Rydberg blockade on a ring of 25, at detuning Δ = 4

25 atoms are numbered around a ring, and atoms up to three places apart are blockaded. No such pair may be doubly excited. In units of half the Rabi frequency, H = −Σ σˣᵢ − Δk on the allowed configurations, where k counts excited atoms and Δ = 4. Bound the lowest energy E₀.

Bounds, including those on Hψ/ψ, ⟨k⟩ and the cliques' levels, are rounded outwards (lower ones down, upper ones up). Widths come from the printed bounds.

Keeping the blockade only inside the cliques {1,2,24,25}, {3,4,5,6}, {7,8,9,10}, {11,12,13,14}, {15}, {16,17,18,19}, {20,21,22,23} enlarges the space, which can only lower the energy. Each clique is then a superatom whose drive grows as √size, with lowest level −(4 + √(16 + 4×4))/2 > −4.829 and −(4 + √(16 + 4×1))/2 > −4.237, so E₀ ≥ −6×4.829 − 4.237 = −33.211.

Off-diagonal elements are ≤ 0, so E₀ ≥ min Hψ/ψ for any ψ > 0 (Barta). The N(k) configurations with k excitations leave at most F(k) atoms free to be excited. Take ψ = 1.16ᵏ. Then Hψ/ψ (last column) is lowest for an excited set that leaves the most free:
k | N | such a set | its free atoms | F | −k/1.16 − 4k − 1.16F ≥
0 | 1 | {} | {1…25} | 25 | −29
1 | 25 | {1} | {5…22} | 18 | −25.75
2 | 225 | {1,5} | {9…22} | 14 | −25.97
3 | 875 | {1,5,9} | {13…22} | 10 | −26.19
4 | 1375 | {1,5,9,13} | {17…22} | 6 | −26.41
5 | 630 | {1,5,9,13,17} | {21,22} | 2 | −26.64
6 | 25 | {1,5,9,13,17,21} | {} | 0 | −29.18
So this ψ gives E₀ ≥ −29.18. From above, ψ = 15ᵏ weights the rows by N×225ᵏ, mostly k = 5 (10.1%) and k = 6 (89.8%). The unrounded weights give ⟨k⟩ ≥ 5.897, so E₀ ≤ −(4 + 2/15)⟨k⟩ ≤ −24.37.

Now let ψ be any function of k. Barta gives E₀ ≥ −27.3 if every ratio r(k) = ψ(k+1)/ψ(k) has F(k)r(k) ≤ 27.3 − 4k − k/r(k−1). Rounding each down:
  r(0) = 27.3/25 → 1.092
  r(1) = (27.3 − 4 − 1/1.092)/18 → 1.243
  r(2) = (27.3 − 8 − 2/1.243)/14 → 1.263
  r(3) = (27.3 − 12 − 3/1.263)/10 → 1.292
  r(4) = (27.3 − 16 − 4/1.292)/6 → 1.367
  r(5) = (27.3 − 20 − 5/1.367)/2 → 1.821
and finally 27.3 − 24 − 6/1.821 ≈ 0.0051 ≥ 0. This is a tridiagonal eigenproblem with squared off-diagonals (k+1)F(k) = 25, 36, 42, 40, 30, 12. Rayleigh's upper bound replaces F(k) by its mean (k+1)N(k+1)/N(k), giving 25, 2²×225/25 ≈ 36.0, 3²×875/225 ≈ 35.0, 4²×1375/875 ≈ 25.1, 5²×630/1375 ≈ 11.5, 6²×25/630 ≈ 1.43.

Barta's and Rayleigh's bounds, each optimized separately, with parameters counted after symmetry and widths relative to the 1.8873 that driving provably gains below −24:
  ψ(k), from the two tridiagonal eigenvalues (6 parameters): [−27.2972, −24.5390], 146%
  × a factor per free atom (7 parameters): [−26.4884, −25.4682], 54%
  × pair factors at distance 2 in the blockade graph (9 parameters, 0.1 s): [−26.0068, −25.6864], 17%
  eigenvector (all 3156 configurations): [−25.8874, −25.8873]

Eigenvectors also give E₀ ≥ −24.5022 at Δ = 3.75 and −27.2852 at 4.25. By concavity in Δ, the ground state's ⟨k⟩ lies between 4(25.8873 − 24.5022) = 5.5404 and 4(27.2852 − 25.8873) = 5.5916. So a measurement finds one of the 25 maximum independent sets with probability ≥ ⟨k⟩ − 5 ≥ 0.5404 (numerically 0.64).